The best shape of cluster for the periodic Anderson model on the cross-linked ladder at n = 15/8

Spin-½ electrons move on an infinite one-dimensional lattice with sites A and B in each cell. Each site i also has a second orbital, labelled i′. Each cell's bonds, with the far end's cell offset in brackets, are of three types:
  α (legs): A–A(1), B–B(1), with t = 1
  β (rungs): A–B, with t = 2
  γ (diagonals): A–B(1), B–A(1), with t = −0.3
Each site has five bonds.

  H = −Σ_bonds t T_ij + Σ_sites [U₂ d_i′ − v T_ii′],

with T_ij = Σ_σ (c†_iσ c_jσ + h.c.), n_i = n_i↑ + n_i↓ and d_i = n_i↑ n_i↓. Here U₂ = 6 and v = 0.75. There are n = 15/8 electrons per site, or 15/4 per cell, and e is the ground-state energy per site.

Which of these clusters of four sites gives the highest lower bound on e? Sites are named by position, so B1 is site B of cell 1.
  (a) A0 B0 A1 A2
  (b) A0 A1 B1 A2
  (c) A0 A1 B1 B2
  (d) A0 B0 A1 B1

Bounds are rounded outwards (lower ones down, upper ones up). Gaps come from the printed numbers.

Averaging a ground state over the lattice's symmetries keeps its energy and gives equivalent terms equal means. All sites are equivalent. So if a cluster operator h has the same total coefficient, for each type of term, as one cell of H − μ Σ (n_i + n_i′), then 2e − 3.75μ = ⟨h⟩, which is at least the lowest level λ of h over all sectors of particle number and Sᶻ. Each bound has its own best μ, and a cluster's means refer to a mixture of the lowest states of h with the right density. A cell has two α bonds, one β bond and two γ bonds, so with the sites numbered as listed, equal weights are:
cluster | bonds | shape | weight of a bond (α, β, γ) | of a site
(a) | α 13 34, β 12, γ 23 | triangle, one dangling site | 1, 1, 2 | 1/2
(b) | α 12 24, β 23, γ 13 34 | two triangles | 1, 1, 1 | 1/2
(c) | α 12 34, β 23, γ 13 24 | two triangles | 1, 1, 1 | 1/2
(d) | α 13 24, β 12 34, γ 14 23 | complete graph | 1, 1/2, 1 | 1/2

Upper bounds come from trial states. Uncorrelated sites, filled at random so as to minimize just the on-site terms, have energy about −1.0933. A Hartree–Fock state in a doubled cell (local spins up to 0.37 per orbital, a net spin of 0.17 per site, orbital occupations that differ by up to 0.19 on equivalent sites) gives e ≤ −2.4190. Matrix-product states of bond dimension 16, 40 and 100 give e ≤ −2.4266, −2.4751 and −2.4912. A gap is the distance from a lower bound to −2.4912, relative to the energy −1.0933 + 2.4912 = 1.3979 gained over the uncorrelated sites.

Each bound is at its best μ. N lists the particle numbers in one optimal mixture, with uncertified probabilities.
cluster | equal weights | optimized weights | gap | N | seconds
(a) | −3.4436 | −3.2534 | 55% | 7 (0.50), 8 (0.50) | 39
(b) | −3.1981 | −2.9152 | 30% | 7 (0.699), 8 (0.099), 9 (0.201), others (0.001) | 47
(c) | −3.2394 | −3.1051 | 44% | 7 (0.50), 8 (0.50) | 8
(d) | −2.7725 | −2.7725 | 20% | 7 (0.50), 8 (0.50) | 3

Cluster (d) is best either way. Here a cluster with more bonds always gives the better optimized bound. Reweighting helps (b) most, by 0.2829.

The weights of (a), at μ = 0.21, round to
  h = −1.02 T_11′ − 0.19 T_22′ − 0.27 T_33′ − 0.02 T_44′ − 1.59 T_13 − 0.41 T_34 − 2 T_12 + 0.6 T_23 + 8.28 d_1′ + 1.58 d_2′ + 1.91 d_3′ + 0.23 d_4′ − 0.49 n_1 + 0.1 n_2 + 0.06 n_3 − 0.09 n_4 − 0.32 n_1′ − 0.05 n_2′ − 0.04 n_3′ − 0.01 n_4′.
With 0, 1, 2, … electrons the lowest levels are about 0.00, −2.81, −5.59, −6.34, −7.08, −7.22, −7.276, −7.293, −7.296, −7.20, −6.98, −6.74, −5.22, −3.35, −0.84, 2.22, 10.32. The proved minimum gives e ≥ [−7.2960 + 0.21 × 3.75]/2 ≥ −3.2543. A separate certificate, not shown, has less rounded coefficients, and its own minimum over all particle numbers gives −3.2534.

The weights of (b), at μ = 0.34, round to
  h = −1.2 T_22′ − 0.3 T_33′ − 2(T_12 + T_24)/2 − 2 T_23 + 0.6(T_13 + T_34)/2 + 9.44 d_2′ + 2.56 d_3′ − 0.67 n_2 − 0.01 n_3 − 0.46 n_2′ − 0.22 n_3′.
The levels are about 0.00, −3.01, −5.98, −6.51, −7.00, −7.104, −7.110, −7.110, −7.110, −7.110, −7.110, −7.110, −7.110, −5.10, −2.73, 0.14, 9.28. The proved minimum gives e ≥ [−7.1098 + 0.34 × 3.75]/2 = −2.9174. A separate certificate with less rounded coefficients gives −2.9152.

For (d) the weights, at μ = 0.3, round to
  h = −1.5(T_11′ + T_22′ + T_33′ + T_44′)/4 − 2(T_13 + T_24)/2 − 2(T_12 + T_34)/2 + 0.6(T_14 + T_23)/2 + 12(d_1′ + d_2′ + d_3′ + d_4′)/4 − 0.6(n_1 + n_2 + n_3 + n_4)/4 − 0.6(n_1′ + n_2′ + n_3′ + n_4′)/4.
The levels are about 0.00, −1.93, −3.86, −4.56, −5.26, −5.92, −6.58, −6.670, −6.670, −6.49, −6.28, −4.33, −2.10, 0.76, 3.62, 6.59, 9.60. The proved minimum gives e ≥ [−6.6703 + 0.3 × 3.75]/2 ≥ −2.7727. A separate certificate with less rounded coefficients gives −2.7725.

The gap 0.2813 of (d) splits among the terms of H by the difference of their uncertified means:
term | coefficient per site | mean in the bound | in the best trial state | part of the gap
T_ii′ | −0.75 | 0.9304 | 0.8878 | 0.032
T_ij on α bonds | −1 | 0.9607 | 0.4506 | 0.510
T_ij on β bonds | −1 | 0.9607 | 1.3096 | −0.349
T_ij on γ bonds | 0.3 | −0.6182 | −0.3387 | 0.084
d_i′ | 6 | 0.0054 | 0.0061 | 0.004

Two shapes can share H, each adding its own λ. Pairing (d) with (b) gives −2.7672. No other pair was tried.

Result: −2.7672 ≤ e ≤ −2.4912, a gap of 20%. The lower bound comes from pairing (d) with (b), by a separate certificate that is not shown. The best mean-field energy found, −2.4190, is too high by 0.0722 to 0.3482.

With U₂ tripled, the optimized bounds become (a) −3.2324, (b) −2.8922, (c) −3.0838 and (d) −2.7475, so the lead is unchanged.